The 5fπ level of CH⁶⁺ at R = 2.5 bohr

An electron in ℝ³ has H = −½Δ − 6/r_A − 1/r_B in atomic units, with A and B fixed 2.5 apart. In ξ = (r_A+r_B)/2.5 and η = (r_B−r_A)/2.5, 5fπ has axial angular momentum m = 1, one node in ξ and 2 nodes in η. We enclose the 5fπ eigenvalue E.

Bounds are rounded outwards (lower ones down, upper ones up). Gaps and percentages come from the printed numbers, unless stated otherwise.

At R = 0 the level is the 5f state of charge 7, at −49/50. 3pπ, 4dπ and 5fπ never cross, so at large R they end at −2 (n = 3 on A), −9/8 (n = 4 on A) and −18/25 (n = 5 on A), 5fπ with parabolic numbers n₁ = 1, n₂ = 2.

With E = −(8/25)p², 2r_Ar_B(H−E) splits into
X = −∂(ξ²−1)∂ + 1/(ξ²−1) + p²(ξ²−1) − 17.5ξ on ξ > 1 and Y = −∂(1−η²)∂ + 1/(1−η²) + p²(1−η²) − 12.5η on |η| < 1.
Let α be X's second eigenvalue, and β Y's third. Both grow with p, and they cancel at the p of 5fπ. So any p and λ with α ≥ λ ≥ −β prove E ≥ −(8/25)p², and the reverse inequalities prove the reverse.

For a lower bound take p = 1.78 and λ = −14.6, and put ν = 17.5/2p = 875/178 and x = 3.56(ξ−1). Expand in Laguerre functions, f = √x e^(−x/2) Σ cₖLₖ⁽¹⁾(x), whose squared norms go as the binomials C(k+1,1). X is the diagonal 7.12(k+1) − ν(ν−1) − 17.5, plus D†D with D = x d/dx + x/2 − 697/178, minus 1.78/(x+7.12). D†D is a sum of squares that link neighbouring k. The last term is −1/4 plus more squares, since f²x/(x+7.12) is the minimum of (f−d)² + xd²/7.12 over a second series d with coefficients dₖ. Dropping the squares that reach k ≥ 4 can only lower X + 14.6. It leaves a diagonal tail ≥ 13.2 and this form, exact in the proof and rounded here:
−15.28c₀² − 16.32c₁² − 3.116c₂² + 24.33c₃² + (3.416c₀ + 2c₁)² + 2(2.416c₁ + 3c₂)² + 3(1.416c₂ + 4c₃)² + 0.25(c₀ − d₀)² + 0.5(c₁ − d₁)² + 0.75(c₂ − d₂)² + (c₃ − d₃)² + 0.07022(d₀ − d₁)² + 0.2107(d₁ − d₂)² + 0.4213(d₂ − d₃)².
Gaussian elimination, here and below on the exact form, gives the pivots 0.320 (d₀), −3.56 (c₀), 0.766 (d₁), 12.5 (c₁), 1.32 (d₂), 4.60 (c₂), 1.28 (d₃), 10.5 (c₃). Each negative one counts an eigenvalue under λ, and with one negative pivot, α ≥ −14.6.

On series Σ (2l+1)uₗPₗ⁽¹⁾(η) of associated Legendre functions, Y − 14.6 has the form Σ C(l+1,2)[(2l+1)(l²+l−27.1)uₗ² + 12.5(l+2)(uₗ−uₗ₊₁)² + 3.1684(l+2)(l+3)(uₗ−uₗ₊₂)²/(2l+3)]. Dropping the squares that reach l ≥ 7 leaves a tail ≥ 28.9 and this symmetric 6×6 band matrix:
l | diagonal | to l+1 | to l+2 | pivot
1 | −30.20 | −37.5 | −7.604 | −30.2
2 | −101.8 | −150 | −27.16 | −55.3
3 | −38.23 | −375 | −63.37 | 321
4 | 634.1 | −750 | −121.0 | 356
5 | 2604 | −1313 | – | 747
6 | 5501 | – | – | 2086
With 2 negative pivots, β ≥ 14.6 and E ≥ −(8/25)(1.78)² ≥ −1.014.

For an upper bound keep every square, but set the coefficients with k ≥ 4 or l ≥ 7 to zero, which can only raise α and β. At p = 1.76, λ = −14.9 and ν = 875/176, X + 14.9 gives
−15.56c₀² − 17.03c₁² − 4.425c₂² + 22.26c₃² + (3.472c₀ + 2c₁)² + 2(2.472c₁ + 3c₂)² + 3(1.472c₂ + 4c₃)² + 4(0.4716c₃)² + 0.25(c₀ − d₀)² + 0.5(c₁ − d₁)² + 0.75(c₂ − d₂)² + (c₃ − d₃)² + 0.07102(d₀ − d₁)² + 0.2131(d₁ − d₂)² + 0.4261(d₂ − d₃)² + 0.7102d₃²,
with pivots 0.321 (d₀), −3.45 (c₀), 0.769 (d₁), 13.2 (c₁), 1.33 (d₂), 3.90 (c₂), 1.99 (d₃), −7.74 (c₃), so α < −14.9. Y − 14.9 gives Σ C(l+1,2)[(2l+1)(l²+l−27.4)uₗ² + 12.5(l+2)(uₗ−uₗ₊₁)² + 3.0976(l+2)(l+3)(uₗ−uₗ₊₂)²/(2l+3)]:
l | diagonal | to l+1 | to l+2 | pivot
1 | −31.27 | −37.5 | −7.434 | −31.3
2 | −106.9 | −150 | −26.55 | −62.0
3 | −52.41 | −375 | −61.95 | 271
4 | 603.8 | −750 | −118.3 | 249
5 | 2754 | −1313 | – | 30.7
6 | 7829 | – | – | −86566
With 3 negative pivots, β < 14.9 and E < −0.991.

Keeping N Laguerre and L Legendre terms, and tuning p, gives these bounds on E. The spreads are the distances between the two bounds on α, and on β, at the true p.
N | L | α spread | β spread | lower | upper | gap/(−E) | time
0 | 0 | – | – | −2.86 | none | – | 5 ms
3 | 4 | 0.6 | 3 | −1.13 | −0.93 | 20% | 8 ms
4 | 6 | 0.005 | 0.1 | −1.0043 | −0.9978 | 0.65% | 8 ms
4 | 8 | 0.005 | 0.0003 | −0.99846 | −0.99821 | 0.025% | 7 ms
5 | 8 | 2×10⁻⁵ | 0.0003 | −0.998362 | −0.998346 | 0.0016% | 8 ms
5 | 10 | 2×10⁻⁵ | 1×10⁻⁷ | −0.9983482 | −0.9983469 | 0.00013% | 8 ms
6 | 10 | 7×10⁻⁷ | 1×10⁻⁷ | −0.998347672 | −0.998347630 | 4.2×10⁻⁶% | 8 ms
The first row, with no squares, solves 8p + 8.75/p − 76.5625/p² = 18.25. With long cuts but one whole group of squares omitted, the bound is −2.02 without 12.5(1−η) (102% too low), −1.34 without D†D (34% too low), −1.12 without p²(1−η²) (12% too low) and −1.0025 without the differences of the dₖ (0.42% too low).

Uncertified, the eigenfunctions of X and Y for 5fπ have ⟨ξ⟩ = 2.302, ⟨ξ²⟩ = 6.752, ⟨η⟩ = −0.119 and ⟨η²⟩ = 0.391. So ⟨1/r_A⟩ = (4/5)(2.302 − 0.119)/(6.752 − 0.391) = 0.275, ⟨1/r_B⟩ = (4/5)(2.302 + 0.119)/(6.752 − 0.391) = 0.304. Their unrounded values give ⟨−½Δ⟩ = 0.953 and, by the virial theorem, dE/dR = 0.018.

Going through the components of 5f, cuts that reach a gap of 0.01% before rounding give:
level | ξ, η nodes | p | N | L | E
5fσ | 1, 3 | 1.9 | 5 | 9 | [−1.1058, −1.1056]
5fπ | 1, 2 | 1.8 | 5 | 8 | [−0.99837, −0.99834]
5fδ | 1, 1 | 1.7 | 4 | 7 | [−0.94840, −0.94838]
5fφ | 1, 0 | 1.7 | 4 | 5 | [−0.91815, −0.91805]
This proves 5fσ < 5fπ < 5fδ < 5fφ.